⁴⁸Cr in the f7/2–p3/2–p1/2–f5/2 shell model with a Gaussian force

⁴⁸Cr is modelled as four protons and four neutrons outside an inert ⁴⁰Ca core, in the finite basis of the orbits 0f7/2, 1p3/2, 1p1/2 and 0f5/2 at ε = 0, 2.1, 4 and 6.5 MeV. They interact only through the force v exp(−r₁₂²/(0.8 b)²), for oscillator orbitals of length b, with v = −48, −32, −8 and 20 MeV in triplet-even, singlet-even, triplet-odd and singlet-odd states. Bound the ground-state energy E, the lowest of 1,963,461 levels.

Bounds are rounded outwards (lower ones down, upper ones up). Gaps come from the printed numbers, and each set of other percentages is rounded to sum to 100%, counting any unlisted rest.

Some diagonal elements of the interaction V, in MeV:
f7/2–f7/2, J = 0…7: −1.67, −0.86, −0.66, −0.66, −0.35, −0.75, −0.25, −1.86
f7/2–p3/2, J = 2…5: −0.51, −0.84, −0.22, −1.77 (T = 0) and −0.86, −0.18, −0.34, −0.13 (T = 1)
p3/2–p3/2, J = 0…3: −1.30, −0.96, −0.47, −1.66
Between J = 0 pairs in f7/2, p3/2, p1/2, f5/2, V ≈ [−1.67, −0.56, −0.37, −1.17; −0.56, −1.30, −0.82, −0.46; −0.37, −0.82, −0.73, −0.36; −1.17, −0.46, −0.36, −1.33].

Average over all determinants of protons (f7/2)⁴, neutrons (f7/2)⁴. Pair counts times means of the unrounded V, isospin 0 then 1, are 9·(−1.2025) + 19·(−0.4086) for f7/2–f7/2. With Σε = 0, this centroid gives E ≤ −18.58.

H is the sum over 28 pairs of V + (ε₁ + ε₂)/7, whose lowest eigenvalues, with their (J, T), are at least −4.117 (1, 0), −2.643 (0, 1), −2.619 (3, 0) and −2.234 (2, 0). So E ≥ 28·(−4.117) ≥ −115.28. By Yang's bound one pair state holds at most 8·34/(2·40) = 17/5 pairs, so filling the multiplets gives E ≥ (51/5)·(−4.117) + (51/5)·(−2.643) + (38/5)·(−2.619) ≥ −88.86.

Minimizing ⟨H⟩ over two-body density matrices that obey necessary conditions gives a lower bound. Coupled to good angular momentum, the matrix has 195 entries. D, Q and G require ⟨O†O⟩ ≥ 0 for O = aa, a†a† and a†a, and T1 and T2 require ⟨O†O + OO†⟩ ≥ 0 for a†a†a† and a†a†a, in blocks labelled by the rank and isospin of O. Where a row's optimum clearly violates a block not yet imposed, one is named.
conditions | blocks, largest size | E ≥ | gap | violated eigenvalue | time
D | 14, 8 | −115.26 | 1503% | G(0, 1): −1.2 | 50 ms
DQ | 28, 8 | −115.26 | 1503% | G(0, 1): −1.2 | 0.1 s
DG | 30, 13 | −31.98 | 122% | T2(3/2, 1/2): −0.086 | 0.3 s
DQG | 44, 13 | −31.98 | 122% | T2(3/2, 1/2): −0.086 | 0.4 s
+T1 | 63, 61 | −31.98 | 122% | T2(3/2, 1/2): −0.086 | 2 s
+T2 | 84, 183 | −29.33 | 78% | – | 35 s
From above, Hartree–Fock (0.3 s) gives −24.61. So −29.33 ≤ E ≤ −24.61 MeV, with the lower bound from the +T2 row, whose own certificate isn't printed. Gaps to that upper bound are shares of 6.03 MeV, the trial state's gain below the centroid, and include that state's own error.

In the trial state, the DQG certificate's squares make up its gap of 7.37 MeV (G 81%, D 19%). Of its 16 G blocks, these matter most. Listed, from unrounded values, are the lowest eigenvalue at the DQ optimum, the MeV lost if the block is dropped, its squares' value in the trial state, and the main transitions in its leading square.
block | eigenvalue | loss | value | transitions
(0, 1) | −1.23 | 9.4 | 0.003 | 39% f5/2→f5/2, 36% f7/2→f7/2, 17% p3/2→p3/2
(1, 1) | −0.27 | 4.1 | 1.66 | 47% f5/2→f7/2, 16% f7/2→f7/2, 10% p3/2→p3/2
(1, 0) | −1.23 | 3.2 | 0.72 | 50% f5/2→f5/2, 20% f5/2→f7/2, 17% f7/2→f7/2
(3, 0) | −1.22 | 2.1 | 0.87 | 28% f5/2→f5/2, 26% f7/2→f7/2, 14% p3/2→f7/2
(5, 0) | −1.21 | 1.0 | 0.70 | 60% f5/2→f7/2, 23% f7/2→f7/2, 12% f5/2→f5/2
(2, 0) | −1.19 | 0.81 | 0.54 | 30% f5/2→p3/2, 23% f5/2→p1/2, 18% p1/2→f5/2
(3, 1) | −1.18 | 0.62 | 0.75 | 27% f5/2→f7/2, 25% p1/2→f7/2, 14% p3/2→p3/2
(2, 1) | −1.23 | 0.43 | 0.36 | 32% p3/2→f7/2, 18% f5/2→p1/2, 15% p1/2→p3/2

The orbits' occupations (uncertified), and the number of pairs in the fullest J = 0 isotriplet, with I the total spin:
optimum | f7/2 | p3/2 | p1/2 | f5/2 | pairs | ⟨I²⟩
DQ | 3.57 | 1.57 | 0.74 | 2.12 | <0.001 | −431.4
DQG | 5.99 | 1.24 | 0.30 | 0.46 | 2.37 | 0.8
+T1 | 5.99 | 1.24 | 0.30 | 0.46 | 2.37 | 0.8
+T2 | 6.53 | 0.86 | 0.21 | 0.40 | 1.96 | 2.7
Hartree–Fock | 7.01 | 0.78 | 0.08 | 0.13 | 1.19 | 29.2

With ⟨H⟩ ≤ −24.61 added, the last rung proves that the lowest state has, on average, 3.05 to 8.00 nucleons in f7/2, 0.00 to 3.97 in p3/2, 0.00 to 1.83 in p1/2 and 0.00 to 2.00 in f5/2.